Order of two Bloch levels at K in a hexagonal lattice with space group P6₃/mmc

A particle in the infinite continuum has H = −∇² + V, with

V = −0.1 C₁ − 0.1 C₂
C₁ = cos x + cos y + cos(x − y)
C₂ = [sin x − sin y − sin(x − y)] sin z

The coordinates are the phases bᵢ·r of the cell's reciprocal basis, so ∇² = ∂x² + ∂x∂y + ∂y² + 0.5∂z², with energies in units of ħ²b₁²/2m. Reciprocal vectors G = (h, j, l) have integer entries, and |G|² = h² + hj + j² + 0.5l².

At Bloch vectors ±k, with k = (1/3, 1/3, 0), sector A is even under (x, y, z) → (x, y, −z + π), and odd under (−x, −x + y, z + π) and (x, x − y, z). Sector B is even under (−x, −x + y, z + π), (−x + y, y, z) and (−y, −x, −z + π). Bound their lowest levels, E_A and E_B, and Δ = E_B − E_A.

Bounds are rounded outwards (lower ones down, upper ones up). Percentages, and bounds on Δ for this V, come from the printed numbers.

Term by term V ≥ −(0.1×3 + 0.1×3) = −0.6, and subdividing the cell proves V ≥ v = −0.301.

Sector A has symmetrized waves of kinetic energy 1/3, 5/6, 5/6, …, of which 15 are needed.

function | kinetic energy t | mean square
f₁ = cos(2x/3 − y/3) − cos(x/3 + y/3) | 1/3 | 1
f₂ = sin(2x/3 − y/3) sin z − sin(x/3 + y/3) sin z | 5/6 | 1/2
f₃ = sin(x/3 − 2y/3) sin z | 5/6 | 1/4
f₄ = cos(4x/3 − 2y/3) − cos(2x/3 + 2y/3) | 4/3 | 1
f₅ = sin(4x/3 − 2y/3) sin z − sin(2x/3 + 2y/3) sin z | 11/6 | 1/2
f₆ = sin(2x/3 − 4y/3) sin z | 11/6 | 1/4
f₇ = cos(5x/3 − y/3) − cos(4x/3 + y/3) | 7/3 | 1
f₈ = cos(5x/3 − 4y/3) − cos(x/3 + 4y/3) | 7/3 | 1
f₉ = cos(4x/3 − 5y/3) − cos(x/3 − 5y/3) | 7/3 | 1
f₁₀ = cos(2x/3 − y/3) cos 2z − cos(x/3 + y/3) cos 2z | 7/3 | 1/2
f₁₁ = sin(5x/3 − y/3) sin z − sin(4x/3 + y/3) sin z | 17/6 | 1/2
f₁₂ = sin(5x/3 − 4y/3) sin z − sin(x/3 + 4y/3) sin z | 17/6 | 1/2
f₁₃ = sin(4x/3 − 5y/3) sin z + sin(x/3 − 5y/3) sin z | 17/6 | 1/2
f₁₄ = cos(4x/3 − 2y/3) cos 2z − cos(2x/3 + 2y/3) cos 2z | 10/3 | 1/2
f₁₅ = cos(4x/3 − 5y/3) cos 2z − cos(x/3 − 5y/3) cos 2z | 13/3 | 1/2

C₁f₁ = −(1/2) f₁ − (1/2) f₄ + (1/2) f₇ + (1/2) f₈
C₂f₁ = −(1/2) f₂ − f₃ + (1/2) f₅ + f₆ + (1/2) f₁₁ − (1/2) f₁₂
Vf₁ = 0.05 f₁ + 0.05 f₂ + 0.1 f₃ + 0.05 f₄ − 0.05 f₅ − 0.1 f₆ − 0.05 f₇ − 0.05 f₈ − 0.05 f₁₁ + 0.05 f₁₂
C₁f₃ = −(1/2) f₂ + (1/2) f₅ + (1/2) f₁₃
C₂f₃ = −(1/4) f₁ − (1/4) f₄ + (1/4) f₉ + (1/4) f₁₀ + (1/4) f₁₄ − (1/4) f₁₅
Vf₃ = 0.025 f₁ + 0.05 f₂ + 0.025 f₄ − 0.05 f₅ − 0.025 f₉ − 0.025 f₁₀ − 0.05 f₁₃ − 0.025 f₁₄ + 0.025 f₁₅

So f₁ has energy θ = 1/3 + 0.05 = 23/60, and squared couplings (after normalization) w₂ = 0.05²/2 = 0.00125, w₃ = 0.1²/4 = 0.0025, w₄ = 0.05² = 0.0025, w₅ = 0.05²/2 = 0.00125, w₆ = 0.1²/4 = 0.0025, w₇ = 0.05² = 0.0025, w₈ = 0.05² = 0.0025, w₁₁ = 0.05²/2 = 0.00125 and w₁₂ = 0.05²/2 = 0.00125. Orthogonal to f₁ and f₃, H ≥ t + v ≥ 5/6 − 0.301 = 1597/3000. So E = 0.3628 is a lower bound if the Schur complement of H − E on f₁ and f₃ is nonnegative. Each other function lowers that by at most the product of its couplings over t + v − E, which leaves [[a, b], [b, c]], with
a = 77/3750 − 0.00125/(2543/15000) − 0.0025/(10043/15000) − 0.00375/(17543/15000) − 0.005/(25043/15000) − 0.0025/(32543/15000) ≥ 0.00207
c = 3529/30000 − 0.00125/(2543/15000) − 0.000625/(10043/15000) − 0.00125/(17543/15000) − 0.0009375/(25043/15000) − 0.00125/(32543/15000) − 0.0003125/(40043/15000) − 0.0003125/(55043/15000) ≥ 0.10691
|b| = |0.025 − 0.00125/(2543/15000) − 0.00125/(10043/15000) − 0.00125/(17543/15000)| ≤ 0.0147
As a > 0 and ac ≥ b², E_A ≥ 0.3628. From above, f₁ + u f₃ has energy (23/60 + 0.05 u + (5/24) u²)/(1 + 0.25 u²), and u = −0.22 gives E_A ≤ 0.3779.

Sector B starts at t = 1/3, 4/3, 7/3, …, of which six are needed.

function | t | mean square
g₁ = cos(2x/3 − y/3) + cos(x/3 − 2y/3) + cos(x/3 + y/3) | 1/3 | 3/2
g₂ = cos(4x/3 − 2y/3) + cos(2x/3 − 4y/3) + cos(2x/3 + 2y/3) | 4/3 | 3/2
g₃ = cos(5x/3 − 4y/3) + cos(5x/3 − y/3) + cos(4x/3 − 5y/3) + cos(4x/3 + y/3) + cos(x/3 − 5y/3) + cos(x/3 + 4y/3) | 7/3 | 3
g₄ = [sin(5x/3 − 4y/3) − sin(5x/3 − y/3) + sin(4x/3 − 5y/3) − sin(4x/3 + y/3) − sin(x/3 − 5y/3) + sin(x/3 + 4y/3)] sin z | 17/6 | 3/2
g₅ = cos(7x/3 − 5y/3) + cos(7x/3 − 2y/3) + cos(5x/3 − 7y/3) + cos(5x/3 + 2y/3) + cos(2x/3 − 7y/3) + cos(2x/3 + 5y/3) | 13/3 | 3
g₆ = [sin(7x/3 − 5y/3) − sin(7x/3 − 2y/3) + sin(5x/3 − 7y/3) − sin(5x/3 + 2y/3) − sin(2x/3 − 7y/3) + sin(2x/3 + 5y/3)] sin z | 29/6 | 3/2

C₁g₁ = g₁ + g₂ + (1/2) g₃
C₂g₁ = −(1/2) g₄
Vg₁ = −0.1 g₁ − 0.1 g₂ − 0.05 g₃ + 0.05 g₄
C₁g₂ = g₁ + (1/2) g₃ + (1/2) g₅
C₂g₂ = (1/2) g₄ − (1/2) g₆
Vg₂ = −0.1 g₁ − 0.05 g₃ − 0.05 g₄ − 0.05 g₅ + 0.05 g₆

Here θ = 1/3 − 0.1 = 7/30, and w₂ = 0.1² = 0.01, w₃ = 0.05²×2 = 0.005 and w₄ = 0.05² = 0.0025. Keeping g₁ and g₂, with E = 0.2201 below 7/3 − 0.301:
a = 397/30000 − 0.005/(54367/30000) − 0.0025/(69367/30000) ≥ 0.00939
c = 33397/30000 − 0.005/(54367/30000) − 0.0025/(69367/30000) − 0.005/(114367/30000) − 0.0025/(129367/30000) ≥ 1.1075
|b| = |−0.1 − 0.005/(54367/30000) + 0.0025/(69367/30000)| ≤ 0.10168
As a > 0 and ac ≥ b², E_B ≥ 0.2201. From above, g₁ + u g₂ has energy (7/30 − 0.2 u + (4/3) u²)/(1 + u²), and u = 0.09 gives E_B ≤ 0.2244.

So far −0.1578 ≤ Δ ≤ −0.1384, which already puts B lower. Now let P project on a sector's n functions of least kinetic energy, listed above or not. Ritz's upper bound ignores the rest. Schur's lower bound keeps the couplings to them, but lowers V to −0.301 among them. Aronszajn's lowers W = V + 0.301 ≥ 0 to WP(PWP)⁻¹PW, and also bounds the second level, which Temple's inequality needs.

sector | n | Ritz (upper) | Schur | Aronszajn | Temple | (upper − best lower)/splitting | time
A | 1 | 0.384 | 0.351 | 0.353 | 0.265 | 21% | 5 ms
A | 3 | 0.3760 | 0.3664 | 0.3667 | 0.3397 | 6.3% | 4 ms
A | 10 | 0.36935 | 0.36834 | 0.36835 | 0.36307 | 0.68% | 7 ms
A | 25 | 0.3684833 | 0.3684790 | 0.3684790 | 0.3684210 | 0.0029% | 5 ms
A | 57 | 0.36847928 | 0.36847927 | 0.36847927 | 0.36847922 | 6.8×10⁻⁶% | 12 ms
B | 1 | 0.234 | 0.217 | 0.218 | 0.212 | 11% | 5 ms
B | 4 | 0.22146 | 0.22059 | 0.22060 | 0.21963 | 0.58% | 4 ms
B | 9 | 0.2207066 | 0.2207029 | 0.2207029 | 0.2206895 | 0.0025% | 4 ms
B | 21 | 0.22070313 | 0.22070312 | 0.22070312 | 0.22070310 | 6.8×10⁻⁶% | 4 ms

Hence −0.14777616 ≤ Δ ≤ −0.14777614, and B is lower. Among all the levels at this k (uncertified), E_A is shared by bands 2 and 3 and E_B is band 1.

First-order perturbation theory gives Δ = −0.15. Second order gives 23/60 − 0.00375/0.5 − 0.0025/1 − 0.00375/1.5 − 0.005/2 − 0.0025/2.5 ≈ 0.36733 for A, which is provably too low, by about 0.78% of |Δ|. For B it gives 7/30 − 0.01/1 − 0.005/2 − 0.0025/2.5 ≈ 0.21983, which is provably too low, by about 0.59% of |Δ|.

By Hellmann–Feynman, ⟨C⟩ is a level's slope in that term's amplitude. The means in the converged states are uncertified, and the last column is proved.

term | mean in f₁ | in state A | in g₁ | in state B | Δ without the term
C₁ | −1/2 | −0.40 | 1 | 1.23 | [0.00995, 0.00996]
C₂ | 0 | 0.19 | 0 | 0.01 | [−0.157, −0.156]

Removing C₁ reverses the order.